Building the Kantorovich potential of six electrons on 8 sites of a diamond lattice

A finite lattice model has six electrons, at most two per site. With coordinates in units of 1/√3, the sites are A (1,0,0), B (2,1,1), C (3,4,2), D (0,1,3), E (2,3,3), F (0,5,3), G (4,5,3), H (1,4,4). The Coulomb pair energy 60/r is rounded to w = 60, 37, 31, 26, 24, 21, 18, 18, 16 at squared distances r² = 1, 8/3, 11/3, 16/3, 19/3, 8, 32/3, 35/3, 43/3. A pair on one site has w = 120. The mean occupations are ρ = A 0.4, B 0.5, C 0.7, D 1.3, E 0.7, F 0.4, G 1.4, H 0.6. A plan is a mixture of configurations (lists of occupied sites) with these means, and V is the least mean repulsion of any plan. No quantum state with these occupations has less.

The pair energies are
    A   B   C   D   E   F   G   H
A 120  60  21  31  24  18  16  18
B     120  31  37  37  21  21  24
C         120  24  60  31  60  37
D             120  37  26  18  31
E                 120  37  37  60
F                     120  26  60
G                         120  31
H                             120

Given any potential u on the sites, call a configuration's repulsion minus its sum of u its net energy. If c is the lowest of the 784 net energies, averaging gives V ≥ c + Σ u_i ρ_i. Start from the Hartree potential Σ_j w_ij ρ_j, rounded: u = A 190, B 232, C 300, D 284, E 305, F 220, G 305, H 267. The lowest is BCDEGH, with c = 545 − 232 − 300 − 284 − 305 − 305 − 267 = −1148, so V ≥ −1148 + 1659.9 = 511.9.

If every lowest configuration has at most k electrons in a set S, but ρ(S) > k, raising u on S by δ gains δ(ρ(S) − k), until a fuller configuration ties. Each step scans many sets for an S with a large gain. It lists the configurations that are lowest, then one that ties with them soonest and its present net energy. A site written twice counts double, and is raised by 2δ.
1. S = CDG has ρ = 3.4 but gets 3 from BCDEGH. BCDGGH has 4 there, at 564 − 232 − 300 − 284 − 305 − 305 − 267 = −1129, so δ = 19. Now u = (190, 232, 319, 303, 305, 220, 324, 267), c = −1205, V ≥ 519.5.
2. S = DEFG has ρ = 3.8 but gets 3 from BCDEGH, BCDGGH. BCDEFG has 4 there, at 503 − 232 − 319 − 303 − 305 − 220 − 324 = −1200, so δ = 5. Now u = (190, 232, 319, 308, 310, 225, 329, 267), c = −1220, V ≥ 523.5.
3. S = ABDEG has ρ = 4.3 but gets 4 from BCDEFG, BCDEGH, BCDGGH. BDEGGH has 5 there, at 560 − 232 − 308 − 310 − 329 − 329 − 267 = −1215, so δ = 5. Now u = (195, 237, 319, 313, 315, 225, 334, 267), c = −1240, V ≥ 525.
4. S = A has ρ = 0.4 but gets none from BCDEFG, BCDEGH, BCDGGH, BDEGGH, CDDEGG. ACDEGH has 1 there, at 505 − 195 − 319 − 313 − 315 − 334 − 267 = −1238, so δ = 2. Now u = (197, 237, 319, 313, 315, 225, 334, 267), c = −1240, V ≥ 525.8.
5. S = DFH has ρ = 2.3 but gets 2 from ACDEGH, BCDEFG, BCDEGH, BCDGGH, BDEGGH, CDDEGG. BCDDGH has 3 there, at 544 − 237 − 319 − 313 − 313 − 334 − 267 = −1239, so δ = 1. Now u = (197, 237, 319, 314, 315, 226, 334, 268), c = −1242, V ≥ 526.1.
6. S = AFG has ρ = 2.2 but gets at most 2 from ACDEGH, BCDDGH, BCDEFG, BCDEGH, BCDGGH, BDEGGH, CDDEGG, CDDGGH. BDEFGG has 3 there, at 519 − 237 − 314 − 315 − 226 − 334 − 334 = −1241, so δ = 1. Now u = (198, 237, 319, 314, 315, 227, 335, 268), c = −1244, V ≥ 526.3.
7. S = ABD has ρ = 2.2 but gets 2 from ACDEGH, BCDEFG, BCDGGH, BDEFGG, BDEGGH, CDDEGG, CDDGGH. BCDDGH has 3 there, at 544 − 237 − 319 − 314 − 314 − 335 − 268 = −1243, so δ = 1. Now u = (199, 238, 319, 315, 315, 227, 335, 268), c = −1246, V ≥ 526.5.
8. S = ADF has ρ = 2.1 but gets at most 2 from ACDEGH, BCDDGH, BCDEFG, BCDGGH, BDEFGG, BDEGGH, CDDEGG, CDDGGH. CDDEFG has 3 there, at 581 − 319 − 315 − 315 − 315 − 227 − 335 = −1245, so δ = 1. Now u = (200, 238, 319, 316, 315, 228, 335, 268), c = −1248, V ≥ 526.6.
9. S = AABCDFG has ρ = 5.1 but gets 5 from ACDEGH, BCDDGH, BCDEFG, BDEFGG, CDDEFG, CDDEGG, CDDGGH. ACDEFG has 6 there, at 466 − 200 − 319 − 316 − 315 − 228 − 335 = −1247, so δ = 1. Now u = (202, 239, 320, 317, 315, 229, 336, 268), c = −1253, V ≥ 526.7.

The lowest configurations can now be mixed into ρ, and such a plan attains the bound:
probability | configuration | repulsion | sum of u
0.3 | ACDEGH | 505 | 1758
0.3 | BDEFGG | 519 | 1772
0.2 | BCDDGH | 544 | 1797
0.1 | ACDEFG | 466 | 1719
0.1 | CDDGGH | 641 | 1894
Hence V = 0.3·505 + 0.3·519 + 0.2·544 + 0.1·466 + 0.1·641 = 526.7, which is 302.94 below the mean field, ½Σ_ij w_ij ρ_i ρ_j = 829.64. Relative to that 302.94, the gap was 4.9% initially, 1.1% after step 2, 0.20% after step 5, 0.066% after step 7 and 0.033% after step 8.

Other starting points would have given:
trial potential | u, rounded | lowest | V ≥ | gap
zero | 0, 0, 0, 0, 0, 0, 0, 0 | ABDFGH | 438 | 29%
the Fermi–Amaldi potential, 5/6 of Σ_j w_ij ρ_j | 159, 193, 250, 237, 254, 183, 254, 222 | ACDEFG, ACDEGH | 512 | 4.9%
the potential of ρ less the one unit of charge nearest the site (its own first) | 109, 144, 198, 164, 203, 136, 185, 171 | ACDEFG | 496.5 | 10%